An angle-dependent inverse-square term in two dimensions

(a) In polar coordinates in two dimensions, let K = −∇² − 4/r + V(θ)/r² with V = 3 − (1/2) cos θ + (1/2) cos 2θ (ħ²/2m = 1). Decide whether K is bounded below, and if so enclose its lowest energy E₀.
(b) As in (a), with V = 3 − (1/2) cos θ + 2 cos 2θ.
(c) As in (a), with V = 8 − (1/2) cos θ + 9 cos 2θ.

Bounds are rounded outwards (lower ones down, upper ones up). Gaps and percentages come from the rounded numbers as printed.

(a) Let Λ be the lowest level of the angular operator H = −d²/dθ² + V. The radial problem has Λ/r², so by Hardy's inequality K is bounded below if Λ > 0, and not if Λ < 0. The ground state of H has no node, so work among states even in θ. With c = cos θ ∈ [−1, 1], V = c² − c/2 + 5/2.

For real W(θ), integrating ‖ψ′ + Wψ‖² by parts gives H = A†A + U, with A = d/dθ + W and U = V + W′ − W². As A†A ≥ 0, Λ ≥ inf U, and a number lies under U if the difference can be written with no negative term. With W = (bc + a) sin θ, U = b²c⁴ + 2abc³ + (a² − b² + 2b + 1)c² + (−2ab + a − 1/2)c − a² − b + 5/2, and inf U is largest near a = 0.295 and b = −0.444. For W = (3/10 − 9c/20) sin θ,
  W′ = −9c²/10 + 3c/10 + 9/20 and W² = −81c⁴/400 + 27c³/100 + 9c²/80 − 27c/100 + 9/100
  U = 81c⁴/400 − 27c³/100 − c²/80 + 7c/100 + 143/50
  U − 71/25 = (81/400)(c² − 2c/3 − 1/4)² + (c + 1)(3/800 − c/800) + 23/6400 ≥ 0
so Λ ≥ 71/25 = 2.84.

Take ψ = 1 + c/3 − c²/6, so that ψ′ = (c/3 − 1/3) sin θ. Averaging over the normalized measure, ⟨cⁿ⁺²⟩/⟨cⁿ⟩ = (n + 1)/(n + 2) and odd moments vanish, so ⟨c²⟩ = 1/2, ⟨c⁴⟩ = 3/8 and ⟨c⁶⟩ = 5/16. Then
  norm = ⟨c⁴/36 − c³/9 − 2c²/9 + 2c/3 + 1⟩ = 1/96 − 1/9 + 1 = 259/288
  kinetic = ⟨−c⁴/9 + 2c³/9 − 2c/9 + 1/9⟩ = −1/24 + 1/9 = 5/72
  potential = ⟨c⁶/36 − c⁵/8 − 7c⁴/72 + c³/2 + c²/9 + 7c/6 + 5/2⟩ = 5/576 − 7/192 + 1/18 + 5/2 = 91/36
and Λ ≤ (5/72 + 91/36)/(259/288) = 748/259 < 2.88804.

So K is bounded below. Its Friedrichs extension has E₀ = −16/(1 + 2√Λ)², which increases with Λ: E₀ ≥ −16/(1 + 2√(71/25))² > −0.83766 and E₀ ≤ −16/(1 + 2√(748/259))² < −0.82688.

So −0.83766 ≤ E₀ ≤ −0.82688, a gap of 1.3% of the binding energy. Numerically (uncertified) E₀ ≈ −0.827092. On the same scale the lower bound misses it by 1.3%, and the upper by 0.026%.

(b) With c = cos θ ∈ [−1, 1], V = 4c² − c/2 + 1.

With W = (bc + a) sin θ, U = b²c⁴ + 2abc³ + (a² − b² + 2b + 4)c² + (−2ab + a − 1/2)c − a² − b + 1, and inf U is largest near a = 0.156 and b = −1.44. For W = (1/6 − 3c/2) sin θ,
  W′ = −3c² + c/6 + 3/2 and W² = −9c⁴/4 + c³/2 + 20c²/9 − c/2 + 1/36
  U = 9c⁴/4 − c³/2 − 11c²/9 + c/6 + 89/36
  U − 34/15 = 9c⁴/4 − c³/2 − 11c²/9 + c/6 + 37/180 = (9/4)(c² − c/9 − 3/10)² + (1/10)(c + 1/12)² + 17/7200 ≥ 0
so Λ ≥ 34/15 > 2.266.

Take ψ = 1 + c/10 − 3c²/5, so that ψ′ = (6c/5 − 1/10) sin θ. Averaging over the normalized measure, ⟨cⁿ⁺²⟩/⟨cⁿ⟩ = (n + 1)/(n + 2) and odd moments vanish, so ⟨c²⟩ = 1/2, ⟨c⁴⟩ = 3/8 and ⟨c⁶⟩ = 5/16. Then
  norm = ⟨9c⁴/25 − 3c³/25 − 119c²/100 + c/5 + 1⟩ = 27/200 − 119/200 + 1 = 27/50
  kinetic = ⟨−36c⁴/25 + 6c³/25 + 143c²/100 − 6c/25 + 1/100⟩ = −27/50 + 143/200 + 1/100 = 37/200
  potential = ⟨36c⁶/25 − 33c⁵/50 − 217c⁴/50 + 51c³/40 + 271c²/100 − 3c/10 + 1⟩ = 9/20 − 651/400 + 271/200 + 1 = 471/400
and Λ ≤ (37/200 + 471/400)/(27/50) = 545/216 < 2.524.

So K is bounded below. Its Friedrichs extension has E₀ = −16/(1 + 2√Λ)², which increases with Λ: E₀ ≥ −16/(1 + 2√(34/15))² > −0.995 and E₀ ≤ −16/(1 + 2√(545/216))² < −0.917.

So −0.995 ≤ E₀ ≤ −0.917, a gap of 8.5% of the binding energy. Numerically (uncertified) E₀ ≈ −0.9196. On the same scale the lower bound misses it by 8.2%, and the upper by 0.28%.

(c) With c = cos θ ∈ [−1, 1], V = 18c² − c/2 − 1.

With W = ac sin θ, U = a²c⁴ + (−a² + 2a + 18)c² − c/2 − a − 1, and inf U is largest near a = −3.63. For W = −(7c/2) sin θ,
  W′ = 7/2 − 7c² and W² = 49c²/4 − 49c⁴/4
  U = 49c⁴/4 − 5c²/4 − c/2 + 5/2
  U − 93/40 = 49c⁴/4 − 5c²/4 − c/2 + 7/40 = (49/4)(c² − 1/10)² + (6/5)(c − 5/24)² + 1/2400 ≥ 0
so Λ ≥ 93/40 = 2.325.

Take ψ = 1 − c², so that ψ′ = 2c sin θ. Averaging over the normalized measure, ⟨cⁿ⁺²⟩/⟨cⁿ⟩ = (n + 1)/(n + 2) and odd moments vanish, so ⟨c²⟩ = 1/2, ⟨c⁴⟩ = 3/8 and ⟨c⁶⟩ = 5/16. Then
  norm = ⟨c⁴ − 2c² + 1⟩ = 3/8 − 1 + 1 = 3/8
  kinetic = ⟨−4c⁴ + 4c²⟩ = −3/2 + 2 = 1/2
  potential = ⟨18c⁶ − c⁵/2 − 37c⁴ + c³ + 20c² − c/2 − 1⟩ = 45/8 − 111/8 + 10 − 1 = 3/4
and Λ ≤ (1/2 + 3/4)/(3/8) = 10/3 < 3.334.

So K is bounded below. Its Friedrichs extension has E₀ = −16/(1 + 2√Λ)², which increases with Λ: E₀ ≥ −16/(1 + 2√(93/40))² > −0.976 and E₀ ≤ −16/(1 + 2√(10/3))² < −0.739.

So −0.976 ≤ E₀ ≤ −0.739, a gap of 29% of the binding energy. Numerically (uncertified) E₀ ≈ −0.8107. On the same scale the lower bound misses it by 20%, and the upper by 8.8%.